Bose–Bose mixture on the square bilayer at filling 1/2 + 1/4

Each site of the infinite square bilayer (one layer directly above the other) holds any number of bosons a and b, with n = n_a + n_b. A site has 4 in-plane bonds and 1 interlayer bond.
H = −Σ_in-plane K_ij − Σ_interlayer K_ij + Σ u_i, with K_ij = a_i†a_j + ¼b_i†b_j + h.c. and u = 6n_a(n_a − 1) + 6n_b(n_b − 1) − 6n_a n_b.
Bound e, the lowest energy per site at mean density ⟨n_a⟩ = 1/2 and ⟨n_b⟩ = 1/4.

Bounds and percentage ranges are rounded outwards (lower ends down, upper ends up). Gaps and other percentages come from the printed numbers.

Anderson's bound writes H as a sum of overlapping cluster Hamiltonians h, each at least its lowest level. A chemical potential handles the density: replacing u by v = u + 3.43n_a + 4.93n_b shifts e by 2.9475. Each h conserves N = Σ n, so small N can be diagonalized (levels at or near the minimum are rounded down, to certified floors). For the tail of large N, h is bounded by a sum of one-site floors, since K_ij ≤ κ_i + κ_j with κ = n_a + ¼n_b, and minimizing over the composition gives u ≥ (3/2)n² − 6n. Of the coefficients of n_a and n_b, the lower is used for n.
An in-plane bond has h = −K₁₂ + 0.2(v₁ + v₂). On |a, b⟩, |ab, 0⟩ (symmetrized) it is [1.672, −5/4; −5/4, 0.472]. For N = 0…5 the lowest levels, with their (N_a, N_b), are 0, −0.3141 (1, 0), −0.3146 (1, 1), −0.3142 (2, 1), −0.299 (2, 2), 0.299 (3, 2), and none is below 1.349 from there to N = 9. For whole n the floor is 0.3n² − 1.514n ≥ 1.2n − 6.07 on each end, so h ≥ 1.2N − 12.14, which is at least −0.14 from N = 10 on.
An interlayer bond has the same h as an in-plane bond.
So e ≥ −2.9475 + 2 × (−0.3146) + 1/2 × (−0.3146) ≥ −3.734.

Trial states bound e from above. The best Gutzwiller product of one-site states that was found has probabilities P(0), P(1), … ≈ 0.480, 0.314, 0.181, 0.024, 0.001, <0.001, … with |⟨a⟩| = 0.63 and |⟨b⟩| = 0.41. From its unrounded amplitudes, on-site energy −0.8277 and hopping −2.1916 give e ≤ −3.019. Products of clusters of 2 sites, holding all the interlayer bonds, give −3.031. Those of 3 sites, holding 1/6 of the in-plane bonds and 2/3 of the interlayer bonds, give −3.035.

In the table, a cluster's bonds first have equal weights within a class, each with its share of its ends. Then each u, n_a, n_b and bond gets its own weight. The chemical potential is optimized for every entry. Sectors up to the listed N (lower for a row's smaller clusters) are certified one by one, on symmetric states, which hold the lowest level by Perron–Frobenius. Gaps from the reweighted bounds to −3.035 are relative to T = 2.20, the size of the hopping energy in the cluster product.
clusters | sites | N ≤ | states in the largest sector | e ≥ (equal) | e ≥ (reweighted) | gap | seconds
bonds | 2, 2 | 18 | 50 | −3.734 | −3.734 | 32% | 1
pairs of adjacent bonds of one class + interlayer bonds | 3, 2 | 16 | 1025 | −3.568 | −3.536 | 23% | 3

Once averaged over the lattice's symmetries, a state has the same ⟨n⟩, ⟨u⟩ and ⟨K⟩ throughout each class, and reweighting exploits that. The optimum of the equally weighted pairs of adjacent bonds of one class + interlayer bonds has these uncertified averages:
part | averages | its best share of the class's u or K
α: 1 site of degree 2 | ⟨n⟩ = 0.70, ⟨u⟩ = −0.76 | 0.49
β: 2 sites of degree 1 | ⟨n⟩ = 0.67, ⟨u⟩ = −0.72 | 0.34
2 in-plane bonds α–β | ⟨K⟩ = 0.99 | 1.00
γ: 2 sites of degree 1 | ⟨n⟩ = 1.00, ⟨u⟩ = −2.15 | 0.17
1 interlayer bond γ–γ | ⟨K⟩ = 1.13 | 1.00
After reweighting, ⟨u⟩ = −1.03 on sites, ⟨K⟩ = 0.98 on in-plane bonds and ⟨K⟩ = 1.08 on interlayer bonds. Leaving the weights of n or of u unoptimized gives −3.539 or −3.541. With all weights free, also making equivalent sites agree on every P(n) up to n = 4 gives −3.515. Thus −3.515 ≤ e ≤ −3.035, and the Gutzwiller bound is too high by 0.72% to 23% of T.

With the hopping scaled by s, using reweighted bonds:
s | e ≥ | Gutzwiller e ≤
1/4 | −1.909 | −1.720
1/2 | −2.458 | −2.053
3/4 | −3.079 | −2.498
5/4 | −4.405 | −3.586
3/2 | −5.086 | −4.184
2 | −6.464 | −5.434
As e is concave in s, the true hopping energy at s = 1 is at least (−6.464 + 3.035)/1 = −3.429 and at most (−3.035 + 1.909)/0.75 < −1.501.